Raising a 2-RDM bound without knowing the answer: 8 electrons in 7 orbitals of acetylene beside nitroxyl, 2.20 Å apart

Acetylene beside nitroxyl, stacked in parallel 2.20 Å apart (atoms 1 to 4 are the first one's). Bond lengths in Å: C1–C2 1.19; N–O 1.20; N–H7 1.06. We keep 8 electrons in 7 localized RHF/6-31G* orbitals, and freeze the other 22. Filled in the mean field: 1 = σ(N–H7), 2 = π(N–O), 3 = p(O), 4 = π(C1–C2). Empty: 5 = π*(N–O), 6 = π*(C1–C2), 7 = σ*(N–H7).

H = Σ h_pq E_pq + ½ Σ (pq|rs)(E_pq E_rs − δ_qr E_ps), where E_pq = a_p†a_q + b_p†b_q, and a and b annihilate up and down electrons. Our bounds are for this finite model, defined by these rounded integrals, with h_pq = h_qp, (pq|rs) = (qp|rs) = (rs|pq) and all others zero. Repulsion integrals under 6 were replaced by their mean field. All energies are in millihartree.
h11 = −3557, h22 = −3626, h33 = −3602, h44 = −2285, h55 = −3267, h66 = −1876, h77 = −2512, h12 = 21, h13 = −143, h14 = −40, h15 = 27, h16 = 15, h17 = −357, h23 = −1, h24 = 123, h25 = 156, h26 = 24, h34 = 2, h37 = 72, h45 = 98, h46 = −4, h47 = −6, h56 = 56, h57 = 5, h67 = 16
(11|11) = 774, (11|22) = 415, (11|33) = 334, (11|44) = 222, (11|55) = 499, (11|66) = 215, (11|77) = 671, (22|22) = 600, (22|33) = 589, (22|44) = 240, (22|55) = 571, (22|66) = 236, (22|77) = 392, (33|33) = 786, (33|44) = 226, (33|55) = 517, (33|66) = 226, (33|77) = 327, (44|44) = 495, (44|55) = 240, (44|66) = 494, (44|77) = 212, (55|55) = 619, (55|66) = 235, (55|77) = 465, (66|66) = 523, (66|77) = 207, (77|77) = 643
(12|12) = 15, (15|15) = 31, (17|17) = 173, (23|23) = 26, (25|25) = 183, (27|27) = 9, (35|35) = 16, (37|37) = 17, (46|46) = 138, (57|57) = 20
(11|13) = −9, (11|16) = −15, (11|17) = 57, (11|24) = −16, (11|25) = 122, (11|37) = 37, (11|45) = −21, (11|46) = 21, (11|67) = −6, (22|13) = 18, (22|17) = 90, (22|25) = −66, (22|26) = −7, (22|37) = −30, (22|45) = −23, (22|46) = −7, (22|56) = 6, (33|13) = 17, (33|17) = 51, (33|25) = −166, (33|26) = −9, (33|37) = −68, (33|45) = −20, (33|46) = −17, (33|56) = 8, (44|12) = −11, (44|15) = −14, (44|17) = 14, (44|45) = 19, (44|46) = 9, (44|47) = 6, (55|13) = 15, (55|16) = −7, (55|17) = 129, (55|24) = −10, (55|25) = 28, (55|37) = −14, (55|45) = −27, (55|56) = 6, (66|12) = −10, (66|15) = −12, (66|17) = 13, (66|45) = 20, (66|46) = −11, (66|47) = 6, (77|13) = −10, (77|16) = −12, (77|17) = 16, (77|24) = −13, (77|25) = 103, (77|37) = 37, (77|45) = −19, (77|46) = 18
(12|15) = 21, (12|27) = 10, (12|57) = 15, (13|17) = 20, (15|27) = 14, (15|57) = 22, (17|25) = 51, (17|37) = −11, (17|45) = −7, (23|35) = −19, (24|25) = −12, (25|37) = 37, (25|46) = 19, (27|57) = 12, (46|56) = 11

We want a good lower bound on the energy E of the lowest singlet, and will compare with a trial state only at the end. The variational 2-RDM (two-electron reduced density matrix) lower bound, or bootstrap, is a semidefinite program. Its unknowns are the one- and two-body moments (expectation values), and it minimizes ⟨H⟩ under conditions that the true state meets. The moments that it finds, the minimizer, need not be those of any state. They can be taken real, and averaged over spin rotations. We start with the sum rules ⟨N⟩ = 8, ⟨E_pq N⟩ = 8⟨E_pq⟩ and ⟨S²⟩ = 0, and with ⟨O†O⟩ ≥ 0 for every O that removes two electrons (the P condition), adds two (Q) or moves one (G). At each step we try further conditions, going on to larger ones, up to a limit, if none gains much. We shortlist them by their results, and from that list keep the cheapest that gains at least nine tenths as much as the best.

For orbital 1, say, α1 = a1†a1, β1 = b1†b1, α1′ = 1 − α1, n1 = E11, m1 = 2 − n1, S1 is its spin, and s1 projects on single occupation. Numbers are computed in floating point unless they are called proved. Proved bounds are rounded outwards. Unproved energies and gains can be off by 1 in their last digit, as we round them so that they add up. Working uses the printed numbers, an expectation value given without working uses the unrounded moments, and a 0 may be a small number rounded.

Step 1. P, Q and G give −15562.336. We show a few of the moments, rounded, in units of 10⁻⁴.
moment | meaning | minimizer
n5 | electrons in π*(N–O) | 1364
m2 | holes in π(N–O) | 1227
m4 | holes in π(C1–C2) | 731
m2n5 | holes in π(N–O) times electrons in π*(N–O) | 2351
m4n6 | holes in π(C1–C2) times electrons in π*(C1–C2) | 1302
m1n7 | holes in σ(N–H7) times electrons in σ*(N–H7) | 507
S2·S5 | spin correlation of π(N–O) and π*(N–O) | −48
S4·S5 | spin correlation of π(C1–C2) and π*(N–O) | −40
S5·S6 | spin correlation of π*(N–O) and π*(C1–C2) | −40
E52² | a pair from π(N–O) to π*(N–O) | −4420
E64² | a pair from π(C1–C2) to π*(C1–C2) | −3424
E71² | a pair from σ(N–H7) to σ*(N–H7) | −2065

Erdahl's T1 condition is ⟨O†O + OO†⟩ ≥ 0 for any sum O of products of three annihilators. The three-body terms cancel. T2 is like T1, but for products of a creator followed by two annihilators. The negative eigenvalues of the whole T1 matrix, over spin orbitals, add up to −1857 in those units, with most weight on products of the orbitals 157 (18%), 246 (15%), 346 (6%) and 167 (6%). Those of T2 add up to −8845, led by 2†17 (4%), 5†46 (3%), 1†15 (3%) and 7†57 (3%).

To find the numbered tests, we scan thousands of simple inequalities at the minimizer, and pick a few that it breaks, favouring short ones with a large estimated gain.

(1) The spin of σ(N–H7) can't pair fully with π(N–O) and σ*(N–H7) at once. They have spin j ≤ 1, and its product with a spin ½ is at least −(j + 1)/2. So S1·(S2 + S7) ≥ −s1.
⟨s1 + S1·S2 + S1·S7⟩ = 25 + (−24) + (−11) = −10, which is impossible.

(2) This tests the amplitude for moving an electron from π*(N–O) to π*(C1–C2) with the T1 operators u = a2a4a6 and v = a2a4a5, writing (u,v) for ⟨u†v + vu†⟩.
(u,u) = ⟨α2α4α6 + α2′α4′α6′⟩ = ⟨α6 + α2′α4′ − α2′α6 − α4′α6⟩ = 342 + 20 − 58 − 325 = −21, which is already impossible
(v,v) = ⟨α2α4α5 + α2′α4′α5′⟩ = ⟨α5 + α2′α4′ − α2′α5 − α4′α5⟩ = 682 + 20 − 604 − 87 = 11
(u,v) = ⟨a6†a5 − a6†a5α2′ − a6†a5α4′⟩ = −129 − (−49) − (−49) = −31
For O = 2u + v, (O,O) = 4(−21) + 11 + 4(−31) = −197, which is impossible.

(3) X = β5 + β7 − α1′ takes integer values, so X(X − 1) ≥ 0.
⟨½X(X − 1)⟩ = ⟨α1′ − α1′β5 − α1′β7 + β5β7⟩ = 134 − 84 − 123 + 51 = −22, which is impossible.

T2′ extends T2 by letting each of its two squares add its own single annihilators, on any of the same orbitals, to O. Braces limit O to some orbitals. Three sets in braces give the orbitals for each of O's three factors. Doublet or quartet limits O to that spin. We can ask that a few orbitals have a positive reduced density matrix, with only the electron numbers and spins that the other orbitals can complete. Its higher moments are new unknowns, shared with any other condition on those orbitals.
A condition's cost is its number of Lagrange multipliers: one for an equation or inequality, and r(r + 1)/2 for each spin block with r rows, which makes 3724 for P, Q and G. Its least eigenvalue is that of its matrix at the current minimizer, in the moments' units, with a row for each distinct product of operators. Its gain is the rise in the bound when we add it and solve again. A density matrix has a row for each allowed state. Higher moments are chosen to make the least eigenvalue as large as possible, even where kept conditions share them.
To search for good orbitals for a type of condition, we estimate the gains of many choices, solve with up to three of the most promising, and list the best. Other candidates may just take the orbitals of a numbered test. In all we solve with 15 conditions, and list 9.
condition | cost | least eigenvalue | gain
(2) with any coefficients | 3 | −40 | 0.532
T1 on {2}{4}{5,6} | 13 | −40 | 0.532
T2′ on {1,2} | 81 | −3.6 | 0.022
(1) for every choice of orbitals | 105 | – | 0.081
density matrix of {1,2,7} | 105 | −2.5 | 0.713
(3) for every choice of orbitals | 105 | – | 0.182
density matrix of {1,5,7} | 105 | −2.3 | 0.895
T2 on {2,5,6}†{1}{1,3,7} | 141 | −39 | 1.074
quartet T2 on {1,2}†{1,2,5,7}{2,3,5,7} | 210 | −31 | 0.886
We keep T2 on {2,5,6}†{1}{1,3,7}, and the bound rises to −15561.262.

Step 2. From here on we mostly pick moments that have changed a lot, or that a test below depends on.
moment | meaning | last minimizer | minimizer
m1m4 | holes in σ(N–H7) times holes in π(C1–C2) | 210 | 229
m4n5 | holes in π(C1–C2) times electrons in π*(N–O) | 296 | 426
m4n7 | holes in π(C1–C2) times electrons in σ*(N–H7) | 195 | 112
S2·S4 | spin correlation of π(N–O) and π(C1–C2) | −38 | −18
E51² | a pair from σ(N–H7) to π*(N–O) | −646 | −777

The negative eigenvalues of T1 add up to −1666, led by 157 (11%), 127 (11%), 167 (10%) and 246 (9%). Those of T2 add up to −7583, led by 5†17 (4%), 4†17 (3%), 2†17 (3%) and 1†15 (3%).

(4) X = α4′ + α7 − α1′ takes integer values, so X(X − 1) ≥ 0.
⟨½X(X − 1)⟩ = ⟨α1′ − α1′α4′ − α1′α7 + α4′α7⟩ = 137 − 58 − 125 + 22 = −24, which is impossible.

(5) This tests the amplitude for moving an electron from π*(N–O) to π*(C1–C2) with the T1 operators u = a2a4a5 and v = a2a4a6.
(u,u) = ⟨α2α4α5 + α2′α4′α5′⟩ = ⟨α5 + α2′α4′ − α2′α5 − α4′α5⟩ = 674 + 33 − 591 − 125 = −9, which is already impossible
(v,v) = ⟨α2α4α6 + α2′α4′α6′⟩ = ⟨α6 + α2′α4′ − α2′α6 − α4′α6⟩ = 338 + 33 − 50 − 324 = −3, which is already impossible
(u,v) = ⟨a6†a5 − a6†a5α2′ − a6†a5α4′⟩ = −121 − (−49) − (−49) = −23
For O = u + v, (O,O) = −9 + (−3) + 2(−23) = −58, which is impossible.

We solve with 15 conditions, and list 7.
condition | cost | least eigenvalue | gain
(4) alone | 1 | – | 0.071
(5) alone | 1 | – | 0.116
T2′ on {4,7} | 81 | −8.1 | 0.004
T1 on {2,4,5,6} | 220 | −37 | 0.395
quartet T2 on {1,2,3,7}†{1,5,7}{2,5,7} | 300 | −26 | 0.801
T1 on {1,3}{3,5,7}{1,2,5,7} | 480 | −23 | 1.091
T2 on {1,2,3,4,5,6,7}†{1}{5,7} | 511 | −37 | 0.408
We keep T1 on {1,3}{3,5,7}{1,2,5,7}, and the bound rises to −15560.171.

Step 3.
moment | meaning | last minimizer | minimizer
m2m4 | holes in π(N–O) times holes in π(C1–C2) | 155 | 239
m4n6 | holes in π(C1–C2) times electrons in π*(C1–C2) | 1295 | 1302
m4n7 | holes in π(C1–C2) times electrons in σ*(N–H7) | 112 | 187
n5n6 | electrons in π*(N–O) times electrons in π*(C1–C2) | 388 | 343
E52² | a pair from π(N–O) to π*(N–O) | −4393 | −4431

The negative eigenvalues of T1 add up to −1505, led by 456 (10%), 127 (10%), 157 (8%) and 167 (8%). Those of T2 add up to −7049, led by 5†17 (3%), 1†15 (3%), 2†25 (3%) and 6†56 (3%).

(6) This tests the amplitude for moving an electron from σ(N–H7) to π*(C1–C2) with the T1 operators u = a4a5a6 and v = a1a4a5.
(u,u) = ⟨α4α5α6 + α4′α5′α6′⟩ = ⟨α4′ − α4′α5 − α4′α6 + α5α6⟩ = 362 − 115 − 325 + 79 = 1
(v,v) = ⟨α1α4α5 + α1′α4′α5′⟩ = ⟨α5 + α1′α4′ − α1′α5 − α4′α5⟩ = 653 + 56 − 51 − 115 = 543
(u,v) = ⟨−a6†a1α4′ + a6†a1α5⟩ = −0 + 89 = 89
For O = 9u − v, (O,O) = 81(1) + 543 − 18(89) = −978, which is impossible.

A triangle inequality says that the probabilities of an occupation pattern on three spin orbitals and of its opposite have a nonnegative sum.
We solve with 15 conditions, and list 7.
condition | cost | least eigenvalue | gain
T1 on {4}{5}{1,6} | 13 | −14 | 0.135
T2 on {4,6}†{5,6}{1,2,6} | 308 | −24 | 0.243
T2′ on {1,2,6} | 606 | −29 | 0.108
all triangle inequalities | 728 | −3.4 | 0.002
quartet T2 on {1,2,4,6}†{1,4,5,6}{2,4,5,6} | 820 | −46 | 0.773
T1 on {2,5}{4,5,7}{1,2,5,6,7} | 846 | −34 | 0.678
density matrix of {1,4,5,6} | 902 | −1.8 | 0.629
We keep quartet T2 on {1,2,4,6}†{1,4,5,6}{2,4,5,6}, and the bound rises to −15559.398.

Step 4. The unit is now 10⁻⁵.
moment | meaning | last minimizer | minimizer
m1 | holes in σ(N–H7) | 2599 | 2589
m1n6 | holes in σ(N–H7) times electrons in π*(C1–C2) | 2294 | 1591
m2n7 | holes in π(N–O) times electrons in σ*(N–H7) | 1748 | 1463
m4n5 | holes in π(C1–C2) times electrons in π*(N–O) | 3976 | 3123
E51E72 | electrons from σ(N–H7) to π*(N–O) and from π(N–O) to σ*(N–H7) | −3912 | −4214

The negative eigenvalues of T1 add up to −8456, led by 157 (11%), 167 (8%), 245 (7%) and 127 (7%). Those of T2 add up to −39362, led by 5†17 (5%), 2†17 (4%), 4†17 (3%) and 7†57 (3%).

(7) This tests the amplitude for moving a pair from σ(N–H7) to π(N–O) with the T2 operators u = b2†a1a7, v = b1†a2a7 and w = b2†a1a3.
(u,u) = ⟨α1β2′α7 + α1′β2α7′⟩ = ⟨α1′ − α1′β2′ − α1′α7 + β2′α7⟩ = 1294 − 431 − 1178 + 372 = 57
(v,v) = ⟨β1′α2α7 + β1α2′α7′⟩ = ⟨α2′ − β1′α2′ + β1′α7 − α2′α7⟩ = 5959 − 431 + 1098 − 359 = 6267
(w,w) = ⟨α1β2′α3 + α1′β2α3′⟩ = ⟨β2′ − α1′β2′ + α1′α3′ − β2′α3′⟩ = 5959 − 431 + 82 − 92 = 5518
(u,v) = ⟨−a2†b2†b1a1⟩ = −701
(u,w) = ⟨−a7†a3α1′ + a7†a3β2′⟩ = −3 + (−332) = −335
(v,w) = 0
For O = 20u + 2v + w, (O,O) = 400(57) + 4(6267) + 5518 + 80(−701) + 40(−335) + 4(0) = −16094, which is impossible.

Three-positivity is ⟨O†O⟩ ≥ 0 for every O with terms of degree one and three, with the three-body moments as new unknowns.
We solve with 16 conditions, and list 8.
condition | cost | least eigenvalue | gain
(7) alone | 1 | – | 0.056
quartet T2 on {1,2,5,6}†{1,5,7}{2,5,7} | 300 | −138 | 0.219
T2′ on {1,2,7} | 606 | −42 | 0.042
all triangle inequalities | 728 | 3.1 | 0.000
T1 on {2,5}{4,5,7}{1,2,5,6,7} | 846 | −190 | 0.234
T1 on {1,2,3,5,7} | 875 | −188 | 0.539
three-positivity on {1,2,7} | 1094 | −68 | 0.077
T2 on {1,2,5,7}†{1,7}{1,2,3,7} | 1386 | −166 | 0.541
We keep T1 on {1,2,3,5,7}, and the bound rises to −15558.859.

Step 5. The unit is now 10⁻⁴.
moment | meaning | last minimizer | minimizer
n5 | electrons in π*(N–O) | 1277 | 1262
m1n5 | holes in σ(N–H7) times electrons in π*(N–O) | 198 | 165
m2m4 | holes in π(N–O) times holes in π(C1–C2) | 183 | 178
m4n7 | holes in π(C1–C2) times electrons in σ*(N–H7) | 145 | 176
E52E73 | electrons from π(N–O) to π*(N–O) and from p(O) to σ*(N–H7) | −924 | −958

The negative eigenvalues of T1 add up to −751, led by 167 (9%), 157 (9%), 245 (9%) and 246 (8%). Those of T2 add up to −3394, led by 5†17 (4%), 2†17 (3%), 4†17 (3%) and 7†57 (2%).

(8) This tests the amplitude for moving an electron from π*(N–O) to π*(C1–C2) with the T1 operators u = a2a4a6, v = a2a4a5 and w = a1a4a7.
(u,u) = ⟨α2α4α6 + α2′α4′α6′⟩ = ⟨α6 + α2′α4′ − α2′α6 − α4′α6⟩ = 334 + 40 − 52 − 320 = 2
(v,v) = ⟨α2α4α5 + α2′α4′α5′⟩ = ⟨α5 + α2′α4′ − α2′α5 − α4′α5⟩ = 631 + 40 − 581 − 83 = 7
(w,w) = ⟨α1α4α7 + α1′α4′α7′⟩ = ⟨α7 + α1′α4′ − α1′α7 − α4′α7⟩ = 137 + 41 − 116 − 42 = 20
(u,v) = ⟨a6†a5 − a6†a5α2′ − a6†a5α4′⟩ = −112 − (−51) − (−47) = −14
(u,w) = ⟨a1†a7†a6a2⟩ = −7
(v,w) = ⟨a1†a7†a5a2⟩ = −5
For O = 4u + 3v + w, (O,O) = 16(2) + 9(7) + 20 + 24(−14) + 8(−7) + 6(−5) = −307, which is impossible.

We solve with 24 conditions, and list 11.
condition | cost | least eigenvalue | gain
(8) with any coefficients | 6 | −12 | 0.110
T2′ on {1,2} | 81 | 8.5 | 0.000
T1 on {4}{1,2}{5,6,7} | 99 | −12 | 0.113
quartet T2 on {1,2,3,5,7}†{1,5,7}{2,5,7} | 465 | −3.2 | 0.048
T1 on {1,2,6}{4,5,6}{4,5,6,7} | 981 | −19 | 0.256
three-positivity on {4,5,6} | 1094 | −8.6 | 0.069
T2 on {1,2,5,7}†{1,7}{1,2,3,7} | 1386 | −6.9 | 0.216
T2 on {1,2,3,5}†{1,7}{1,2,3,7} | 1386 | −7.0 | 0.218
T1 on {1,2,4,5,6,7} | 2695 | −27 | 0.426
T2′ on {2,4,5,6} | 2928 | −18 | 0.215
quartet T2 on {1,2,3,4,5,6}†{1,4,5,6,7}{2,4,5,6,7} | 4095 | −24 | 0.597
We keep quartet T2 on {1,2,3,4,5,6}†{1,4,5,6,7}{2,4,5,6,7}, and the bound rises to −15558.262.

Step 6.
moment | meaning | last minimizer | minimizer
m1m4 | holes in σ(N–H7) times holes in π(C1–C2) | 168 | 103
m1n6 | holes in σ(N–H7) times electrons in π*(C1–C2) | 168 | 101
m4n5 | holes in π(C1–C2) times electrons in π*(N–O) | 291 | 226
E21² | a pair from σ(N–H7) to π(N–O) | 105 | 79
E52² | a pair from π(N–O) to π*(N–O) | −4394 | −4397

The negative eigenvalues of T1 add up to −175, led by 157 (15%), 127 (9%), 346 (8%) and 246 (8%). Those of T2 add up to −1072, led by 5†17 (5%), 2†25 (5%), 5†25 (4%) and 7†57 (3%).

We solve with 10 conditions, and list 6.
condition | cost | least eigenvalue | gain
T1 on {1,2,4,5,6,7} | 2695 | −5.5 | 0.066
quartet T2 on {1,2,4,5,7}†{1,3,4,5,7}{2,3,4,5,7} | 2850 | −4.7 | 0.158
T2′ on {2,4,5,6} | 2928 | −7.5 | 0.067
three-positivity on {2,4,5,6} | 5732 | −9.3 | 0.137
T2′ on {1,2,5,7}†{1,2,3,7}{1,2,5,7} | 6073 | −8.7 | 0.270
all of T1 | 6958 | −9.5 | 0.384
The last addition has cut the gain of T1 on {1,2,4,5,6,7} from 0.426 to 0.066. We keep all of T1, and the bound rises to −15557.878.

We stop here, as the conditions' gains have become small next to their total so far.

How much is still missing? The bound has risen by 4.458, while the sum of T2's negative eigenvalues, in units of 10⁻⁴, has gone from −8845 to −504. But that sum can't see what T2 itself misses, so a small one doesn't mean a small gap. To know, we need an upper bound.
A configuration lists the number of electrons in each orbital. The upper bound comes from a trial state, here the lowest singlet eigenvector, at −15556.633. Its main configurations, with their weights rounded down, are 2222000 89.6%, 2022200 4.9%, 2220020 2.7%, 0222002 0.84%, 2122100 0.35%, 1122101 0.26%. So the gap was 5.703 and is now 1.245, with 78% of it closed.

These six additions cost 13369. Leaving out each addition in turn would lose 0.000, 0.000, 0.000, 0.000, 0.075 and 0.384. So T1 on {1,2,3,5,7}, for one, could now be dropped. For comparison, P, Q and G would leave 1.333 with all of T1 at a cost of 6958, or 0.089 with all of T2′ at a cost of 74781.

For the conditions that we kept, the Lagrange multipliers write H as a constant plus terms with nonnegative expectation values (a sum-of-squares certificate, too long to print). Rounding them and the trial state, checking in exact arithmetic and rounding the result outwards proves −15557.879 ≤ E ≤ −15556.633.
Evaluating the certificate in the trial state shows where the remaining gap is, rounded so as to add up: 0.013 in P, 0.179 in Q, 0.613 in G, 0.129 in quartet T2 on {1,2,3,4,5,6}†{1,4,5,6,7}{2,4,5,6,7} and 0.311 in all of T1. The other conditions have under 0.001 each.